Two-electron density-matrix bounds for methyl vinyl ketone (C₄H₆O) with its H1–C1–C2–C3 dihedral at 80°, (8e, 8o)

The model geometry is Cs, with these bond lengths in Å: C1–C2 1.33; C2–C3 1.48; C3–C4 1.51; C3–O 1.21; C1–H1 1.08; C1–H2 1.08; C2–H3 1.08; C4–H4 1.09; C4–H5, C4–H6 1.09. Angles: C3–C2–C1 121°, C4–C3–C2 114°, O–C3–C2 123°, H3–C2–C1 122°, H1–C1–C2 120°, H2–C1–C2 123°, H4–C4–C3 110°, H5–C4–C3 110°. Dihedrals: H5–C4–C3–C2 59°, C4–C3–C2–C1 180°, O–C3–C2–C1 0°, C3–C2–C1–H1 0°, H2–C1–C2–C3 180°, H4–C4–C3–C2 180°, H3–C2–C1–H1 180°. From there the two halves turn rigidly about C1–C2, until the dihedral H1–C1–C2–C3 is 80°. H is the Coulomb Hamiltonian of 8 electrons in the 8 natural orbitals of a singlet CASSCF/6-31G solution, with 15 inner orbitals kept full. This finite model is defined by its integrals in double precision, and its lower bounds say nothing about the continuum.

Orbitals (main atomic weights):
1: σ(C1–C2); C2 2p 35%, C1 2p 35%
2: σ(C3–O); O 2p 64%, C3 2p 25%
3: π(C3–O); O 2p 58%, C3 2p 38%
4: mixed; C1 2p 45%, C2 2p 43%
5: mixed; C1 2p 49%, C2 2p 38%
6: π*(C2–C3, C3–O); C3 2p 55%, O 2p 29%
7: σ*(C3–O); C3 2p 29%, O 2p 24%, C3 2s 22%, non-valence 10%
8: σ*(C1–C2); C1 2s 25%, C2 2s 25%, C1 2p 24%

The determinant Φ with occupations |22220000⟩ lies at −229.5621 hartree. E is H's lowest singlet eigenvalue, in millihartree (mEh) from there, and −E will be called the correlation energy. How closely does each positivity condition bound E, and what does it forbid?

Energy bounds are rounded outwards (lower ones down, upper ones up). The gaps and percentages that follow come from the printed numbers, and are rounded down where marked ≥.

⟨H⟩ is linear in the one- and two-electron density matrices (the moments), so its minimum under conditions that every state obeys is a lower bound, here certified in interval arithmetic. The minimizing moments are called the optimum. With annihilators a, occupations n = a†a and their total N, ⟨B†B⟩ ≥ 0 for any linear combination B of monomials aa (D), a†a† (Q) or a†a (G). For aaa (T1) or a†aa (T2), the three-electron terms cancel in ⟨B†B + BB†⟩ ≥ 0. The moments are spin-invariant, and obey the sum rules ⟨X(N − 8)⟩ = ⟨XS_z⟩ = 0 for X = 1 or a†a. So the 8 electrons form 10 singlet and 18 triplet pairs, as do the 8 holes. The 1,108 distinct moments fill blocks of these sizes.
operators | size
D, Q, spin 0 | 36
D, Q, spin 1 | 28
G, spin 0 | 64
G, spin 1 | 64
T1, spin 1/2 | 168
T1, spin 3/2 | 56
T2, spin 1/2 | 512
T2, spin 3/2 | 224

H couples Φ by V = 108 mEh to a function with occupations |22202000⟩ that lies Δ = 123 above it, so those two alone reach about Δ/2 − √(V² + Δ²/4) = −63. Full CI (1,764 singlet functions) gives a state Ψ with the leading weights |22220000⟩ 0.725, |22202000⟩ 0.216, |22020200⟩ 0.014, |22111100⟩ 0.0079, |21120110⟩ 0.0075, |12211001⟩ 0.0050 and occupations 1.986, 1.979, 1.932, 1.532, 0.471, 0.064, 0.021, 0.014. Ψ proves E ≤ −159.294 and is numerically exact, so a lower bound's gap to that is its own slack. Among cheaper upper bounds, CISD (153 functions) gives −139.3, CISDT (569 functions) gives −140.8 and CISDTQ (1,195 functions) gives −158.68.

In the ladder, Pauli caps each spin orbital at one electron. An eigenvalue is the least value of a condition's mean square over B with coefficients of norm 1, and the last column has those below −10⁻⁵ of the next two conditions, at each optimum.
conditions | E ≥ | gap | gap over −E | seconds | eigenvalues
D | −7026 | 6866.706 | 4311% | 0.5 | Q −3.0, G −12
D+Pauli | −4651 | 4491.706 | 2820% | 0.6 | Q −1.0, G −6.0
DQ | −1357 | 1197.706 | 752% | 0.4 | G −3.0, T1 −0.50
DG | −171.95 | 12.656 | 7.9% | 0.8 | Q −0.036, T1 −0.035
DQG | −169.45 | 10.156 | 6.4% | 0.8 | T1 −0.0097, T2 −0.015
DQG+T1 | −161.59 | 2.296 | 1.4% | 1.7 | T2 −0.0026
DQG+T2 | −159.614 | 0.320 | 0.20% | 17 | T1 −0.00007
DQG+T1+T2 | −159.607 | 0.313 | 0.20% | 19 | –

D alone lets orbital 1 [σ(C1–C2)] hold 3.98 electrons, and Pauli closes 35% of the D gap.

The D+Pauli optimum violates Q, for example on orbital 1 [σ(C1–C2)]. For B = a†₁↑a†₁↓, B†B = (1−n₁↑)(1−n₁↓) = 1 − n₁↑ − n₁↓ + n₁↑n₁↓ has the mean 0.004 in Ψ, but −0.997 in that optimum. In all, Q closes 73% of the D+Pauli gap. Imposing this inequality alone gives E ≥ −3906, or 23% of the gain from Q.

The DQ optimum violates G, for example on orbitals 1 [σ(C1–C2)], 3 [π(C3–O)] and 8 [σ*(C1–C2)]. Take B₁ = a†₃↑a₈↓ and B₂ = a†₃↑a₁↓.
rounded mean of | Ψ | DQ
B₁†B₁ = (1−n₃↑)n₈↓ = n₈↓ − n₃↑n₈↓ | 0.000 | −0.091
B₂†B₂ = n₁↓(1−n₃↑) = n₁↓ − n₁↓n₃↑ | 0.034 | −0.115
B₁†B₂ = (1 − n₃↑)a†₈↓a₁↓ | 0.000 | 0.509
The last column's −0.115 for B₂ is already impossible, and the cross term makes it worse. For B = B₁ − B₂, ⟨B†B⟩ = −0.091 − 0.115 − 2×0.509 = −1.224, against 0.034 in Ψ. In all, G closes 99.2% of the DQ gap. Imposing this 2×2 block alone gives E ≥ −1352, or 0.4% of the gain from G. All of G on these 3 orbitals gives E ≥ −1351, or 0.5% of that gain.

The DG optimum violates Q, for example on orbitals 1 [σ(C1–C2)] and 4, 5 [mixed]. Take B₁ = a†₅↑a†₅↓, B₂ = a†₄↑a†₄↓ and B₃ = a†₁↑a†₁↓.
rounded mean of | Ψ | DG
B₁†B₁ = (1−n₅↑)(1−n₅↓) = 1 − n₅↑ − n₅↓ + n₅↑n₅↓ | 0.755 | 0.743
B₂†B₂ = (1−n₄↑)(1−n₄↓) = 1 − n₄↑ − n₄↓ + n₄↑n₄↓ | 0.226 | 0.231
B₃†B₃ = (1−n₁↑)(1−n₁↓) = 1 − n₁↑ − n₁↓ + n₁↑n₁↓ | 0.004 | 0.007
B₁†B₂ = a₅↓a₅↑a†₄↑a†₄↓ = a†₄↑a†₄↓a₅↓a₅↑ | −0.411 | −0.414
B₁†B₃ = a₅↓a₅↑a†₁↑a†₁↓ = a†₁↑a†₁↓a₅↓a₅↑ | −0.006 | −0.035
B₂†B₃ = a₄↓a₄↑a†₁↑a†₁↓ = a†₁↑a†₁↓a₄↓a₄↑ | 0.004 | −0.009
For B = B₁ + 2B₂ + 2B₃, the last column gives ⟨B†B⟩ = 0.743 + 4×0.231 + 4×0.007 − 4×0.414 − 4×0.035 − 8×0.009 = −0.173, against 0.039 in Ψ. In all, Q closes 20% of the DG gap. Imposing this 3×3 block alone gives E ≥ −171.33, or 25% of the gain from Q. All of Q on these 3 orbitals gives E ≥ −171.24, or 28% of that gain.

The DQG optimum violates T1, for example on orbitals 3 [π(C3–O)], 5 [mixed] and 6 [π*(C2–C3, C3–O)]. For B = a₆↑a₅↑a₃↑ (braces are anticommutators), {B†, B} = n₃↑n₅↑n₆↑ + (1−n₃↑)(1−n₅↑)(1−n₆↑) = 1 − n₃↑ − n₅↑ − n₆↑ + n₃↑n₅↑ + n₃↑n₆↑ + n₅↑n₆↑ has the mean 0.0006 in Ψ, but −0.0018 in that optimum. In all, T1 closes 77% of the DQG gap. Imposing this inequality alone gains next to nothing. All of T1 on these 3 orbitals gives E ≥ −169.41, or 0.5% of the gain from T1.

The DQG optimum violates T2, for example on orbitals 1 [σ(C1–C2)] and 4 [mixed]. For B = a†₁↓a₄↑a₁↑, {B†, B} = n₁↑(1−n₁↓)n₄↑ + (1−n₁↑)n₁↓(1−n₄↑) = n₁↓ − n₁↑n₁↓ + n₁↑n₄↑ − n₁↓n₄↑ has the mean 0.0002 in Ψ, but −0.0017 in that optimum. In all, T2 closes 97% of the DQG gap. Imposing this inequality alone gives E ≥ −169.15, or 3.1% of the gain from T2. All of T2 on these 2 orbitals gives E ≥ −169.15, or 3.1% of that gain.

The DQG+T1 optimum violates T2, for example on orbitals 5 [mixed], 6 [π*(C2–C3, C3–O)] and 8 [σ*(C1–C2)]. Take B₁ = a†₈↓a₈↑a₆↑ and B₂ = a†₈↓a₈↑a₅↑.
rounded mean of | Ψ | DQG+T1
{B₁†, B₁} = n₆↑n₈↑(1−n₈↓) + (1−n₆↑)(1−n₈↑)n₈↓ = n₈↓ + n₆↑n₈↑ − n₆↑n₈↓ − n₈↑n₈↓ | 0.00283 | 0.00259
{B₂†, B₂} = n₅↑n₈↑(1−n₈↓) + (1−n₅↑)(1−n₈↑)n₈↓ | 0.00032 | −0.00002
{B₁†, B₂} = [n₈↑(1−n₈↓) − (1−n₈↑)n₈↓]a†₆↑a₅↑ = (n₈↑ − n₈↓)a†₆↑a₅↑ | 0.00051 | 0.00056
The last column's −0.00002 for B₂ is already impossible, and the cross term makes it worse. For B = B₁ − 3B₂, ⟨B†B + BB†⟩ = 0.00259 − 9×0.00002 − 6×0.00056 = −0.00095, against 0.00265 in Ψ. In all, T2 closes 86% of the DQG+T1 gap. Imposing this 2×2 block alone gains next to nothing. All of T2 on these 3 orbitals gains next to nothing.

The optima's moments, here and above, are uncertified. In this selection, n with no arrow counts both spins, and S is an orbital's spin.
rounded mean of | Ψ | DQG+T1+T2 | DQG+T1 | DQG | DQ
n₁ | 1.986 | 1.986 | 1.985 | 1.983 | 1.000
n₂ | 1.979 | 1.978 | 1.977 | 1.976 | 1.000
n₃ | 1.932 | 1.932 | 1.931 | 1.923 | 1.000
n₄ | 1.532 | 1.532 | 1.537 | 1.521 | 1.000
n₅ | 0.471 | 0.472 | 0.468 | 0.484 | 1.000
n₆ | 0.064 | 0.065 | 0.066 | 0.074 | 1.000
n₇ | 0.021 | 0.022 | 0.023 | 0.023 | 1.000
n₈ | 0.014 | 0.014 | 0.014 | 0.015 | 1.000
a†₅↑a†₅↓a₄↓a₄↑ | −0.411 | −0.411 | −0.409 | −0.412 | 0.001
a†₆↑a†₆↓a₃↓a₃↑ | −0.133 | −0.133 | −0.134 | −0.144 | 0.005
a†₇↑a†₇↓a₂↓a₂↑ | −0.067 | −0.068 | −0.068 | −0.070 | 0.003
S₂·S₇ | −0.008 | −0.007 | −0.008 | −0.008 | −0.008
S₅·S₆ | −0.007 | −0.007 | −0.006 | −0.009 | −0.145

So −159.607 ≤ E ≤ −159.294. CISD provably holds at least 139.3/169.45 ≥ 82.2% of the correlation energy by DQG, and 139.3/159.607 ≥ 87.2% by DQG+T1+T2.